Bounds without integrals for a soft Coulomb potential in three dimensions

(a) A particle in three dimensions has H = −∇² + V with V = −10/√(1 + r²) − 6/(1 + r²) (ħ²/2m = 1). E₀ is its lowest energy. Enclose E₀ between the extremes of local energies.
(b) As in (a), with V = −10/√(1 + r²) − 16/(1 + r²).

Bounds are rounded outwards (lower ones down, upper ones up). Gaps and percentages come from the rounded numbers as printed.

(a) The ground state has no node, so work among radial states. Here ∇²ψ = ψ″ + 2ψ′/r, with weight r². Put y = 1/√(1 + r²) ∈ (0, 1], so that y′ = −ry³, r² = 1/y² − 1 and V = −10y − 6y².

The positive function φ = exp(−∫W dr) has the local energy U = Hφ/φ = V + div W − W², where div W = W′ + 2W/r. Barta's inequality gives E₀ ≥ inf U. If φ has finite energy, its energy is an average of U, so E₀ ≤ sup U too.

With W = r(ay + by²), U = −a² + (−2ab + 2a − 10)y + (a² − b² + b − 6)y² + (2ab + a)y³ + (b² + 2b)y⁴, and inf U is largest near a = 2.85 and b = −0.423. For W = r(143y/50 − 43y²/100),
  div W = 143y/25 − 43y²/100 + 143y³/50 − 43y⁴/50 and W² = 20449/2500 − 6149y/2500 − 79947y²/10000 + 6149y³/2500 − 1849y⁴/10000
  U = −20449/2500 − 4551y/2500 + 15647y²/10000 + 1001y³/2500 − 6751y⁴/10000
  U + 697/80 = (y − 2/3)²[(1 − y)(7049/6000 + 6751y/10000) + 1979/112500] + (169/28125)(y − 109/156)² ≥ 0
so E₀ ≥ −697/80 > −8.713.

The same form can make sup U small instead. For W = r(59y/20 − 53y²/100),
  div W = 59y/10 − 53y²/100 + 59y³/20 − 53y⁴/50 and W² = 3481/400 − 3127y/1000 − 10527y²/1250 + 3127y³/1000 − 2809y⁴/10000
  U = −3481/400 − 973y/1000 + 4729y²/2500 − 177y³/1000 − 7791y⁴/10000
  −347/40 − U = (y − 5/6)²(1061/40000 + 2951y/2000 + 7791y²/10000) + (523/57600 − 67y/9000) ≥ 0
so E₀ ≤ −347/40 = −8.675. Here W → 59/20 as r → ∞, so φ decays.

So −8.713 ≤ E₀ ≤ −8.675, a gap of 0.52% of the zero-point energy (7.29). Numerically (uncertified) E₀ ≈ −8.7054. On the same scale the lower bound misses it by 0.10%, and the upper by 0.42%.

(b) Put y = 1/√(1 + r²) ∈ (0, 1], so that y′ = −ry³, r² = 1/y² − 1 and V = −10y − 16y².

With W = ary, U = −a² + (2a − 10)y + (a² − 16)y² + ay³, and inf U is largest near a = 3.62. For W = 18ry/5,
  div W = 36y/5 + 18y³/5 and W² = 324/25 − 324y²/25
  U = −324/25 − 14y/5 − 76y²/25 + 18y³/5
  U + 46/3 = 178/75 − 14y/5 − 76y²/25 + 18y³/5 = (y − 5/6)²(21/100 + 18y/5) + (11/4)(y − 9/10)² ≥ 0
so E₀ ≥ −46/3 > −15.34.

The same form can make sup U small instead. For W = 19ry/5,
  div W = 38y/5 + 19y³/5 and W² = 361/25 − 361y²/25
  U = −361/25 − 12y/5 − 39y²/25 + 19y³/5
  −361/25 − U = 12y/5 + 39y²/25 − 19y³/5 = y(1 − y)(56/25 + 19y/5) + 4y/25 ≥ 0
so E₀ ≤ −361/25 = −14.44. Here W → 19/5 as r → ∞, so φ decays.

So −15.34 ≤ E₀ ≤ −14.44, a gap of 8.4% of the zero-point energy (10.7). Numerically (uncertified) E₀ ≈ −15.251. On the same scale the lower bound misses it by 0.83%, and the upper by 7.6%.